Consistent marginals for the spin-(½, 1) XX chain

Each cell n ∈ ℤ has spins aₙ and bₙ of lengths ½ and 1 (ħ = 1), and

H = Σₙ [aˣₙbˣₙ + aʸₙbʸₙ + bˣₙaˣₙ₊₁ + bʸₙaʸₙ₊₁].

Bound the ground-state energy per cell, e, by requiring a cluster's density matrix to look translation invariant.

Gaps and percentages come from the printed, rounded numbers, unless stated otherwise.

On the consecutive sites b₁, a₂, b₂, a₃, b₃ (written b₁…b₃), sharing each term equally among its copies gives

K = (1/2) (aˣ₂bˣ₂ + aʸ₂bʸ₂ + aˣ₃bˣ₃ + aʸ₃bʸ₃ + bˣ₁aˣ₂ + bʸ₁aʸ₂ + bˣ₂aˣ₃ + bʸ₂aʸ₃),

whose translates add up to H. The lowest sectors of K begin at −1.20276 for total Sᶻ = 0 (26 states), −1.162 for ±1 (22) and −1.020 for ±2 (13). So e ≥ −1.20276 (bounds are verified and rounded outwards). Averaged over translations, the true state has the same reduced density matrix (marginal) on b₁a₂b₂ and b₂a₃b₃, and minimizing ⟨K⟩ under that condition raises the bound to −1.19386. To see what matters, each row below requires one more operator to have the same mean on all its copies in the cluster. Each was picked for its gain and simplicity, from up to 13 tried at that step.

operator | copies' means in the previous optimal density matrix | e ≥ | part of the full gain so far | lost if only this row is dropped (from unrounded values)
aˣₙbˣₙ + aʸₙbʸₙ | −0.571, −0.631 | −1.19771 | 57% | 4%
(bᶻₙ)² | 0.38, 0.46, 0.36 | −1.19439 | 94% | 24%
bˣₙaˣₙ₊₁ + bʸₙaʸₙ₊₁ | −0.594, −0.591 | −1.19426 | 96% | under 0.1%
{aₙ₊₁·bₙ, bₙ·bₙ₊₁} (anticommutator) | −1.414, −1.404 | −1.19420 | 96% | 2%
bᶻₙaᶻₙ₊₁(bᶻₙ₊₁)² | −0.019, −0.024 | −1.19402 | 98% | 2%

The multipliers of these conditions add terms that cancel between translates. Rounded, they give the certificate

K′ = 0.72 (aˣ₂bˣ₂ + aʸ₂bʸ₂) + 0.28 (aˣ₃bˣ₃ + aʸ₃bʸ₃) + 0.5 (bˣ₁aˣ₂ + bʸ₁aʸ₂) + 0.5 (bˣ₂aˣ₃ + bʸ₂aʸ₃) − 0.04 (bᶻ₁)² + 0.08 (bᶻ₂)² − 0.04 (bᶻ₃)² − 0.02 {a₂·b₁, b₁·b₂} + 0.02 {a₃·b₂, b₂·b₃} + 0.08 bᶻ₁aᶻ₂(bᶻ₂)² − 0.08 bᶻ₂aᶻ₃(bᶻ₃)².

The lowest sectors of K′ begin at −1.19415 for total Sᶻ = 0, −1.167 for ±1 and −1.065 for ±2. So e ≥ −1.19415. The last row's −1.19402 uses the multipliers before rounding, and the full −1.19386 uses all the conditions, in separate certificates.

Matrix-product states of bond dimension χ give e ≤ −1.146 (χ = 2), −1.155 (χ = 4) and −1.157 (χ = 8 to 32). The best product state found has −1.000, so the correlation energy is about 0.157. The table's three lower bounds impose no condition, equal means for the terms of H, and equal marginals. The gap from the third to −1.157 is given relative to the correlation energy.

best cluster tried of each length | states | no condition | terms of H | marginals | gap | time
b₁a₂b₂ | 18 | −1.225 | −1.225 | −1.225 | 43% | 0.04 s
a₁…b₂ | 36 | −1.249 | −1.225 | −1.225 | 43% | 0.06 s
b₁…b₃ | 108 | −1.20276 | −1.1974 | −1.19386 | 23% | 0.1 s
a₁…b₃ | 216 | −1.208 | −1.184 | −1.182 | 16% | 0.2 s
b₁…b₄ | 648 | −1.182 | −1.175 | −1.174 | 11% | 2 s

Hence −1.174 ≤ e ≤ −1.157. The lower bound comes from the marginals on b₁…b₄, by a separate certificate that is not printed. On b₁…b₄, operators outside H close 6% of the gap left at −1.175.

uncertified mean | optimum on 5 spins | on 7 | trial state
aˣₙbˣₙ + aʸₙbʸₙ | −0.597 | −0.587 | −0.579
bˣₙaˣₙ₊₁ + bʸₙaʸₙ₊₁ | −0.597 | −0.587 | −0.579
(bᶻₙ)² | 0.434 | 0.449 | 0.459
{aₙ₊₁·bₙ, bₙ·bₙ₊₁} | −1.408 | −1.355 | −1.314
bᶻₙaᶻₙ₊₁(bᶻₙ₊₁)² | −0.021 | −0.030 | −0.036

The optimum has entropy under 0.01 bits on b₁…b₃ but 1.57 on b₁a₂b₂, a drop that no translation-invariant state can have. On b₁…b₄ the drop is 0.72 bits.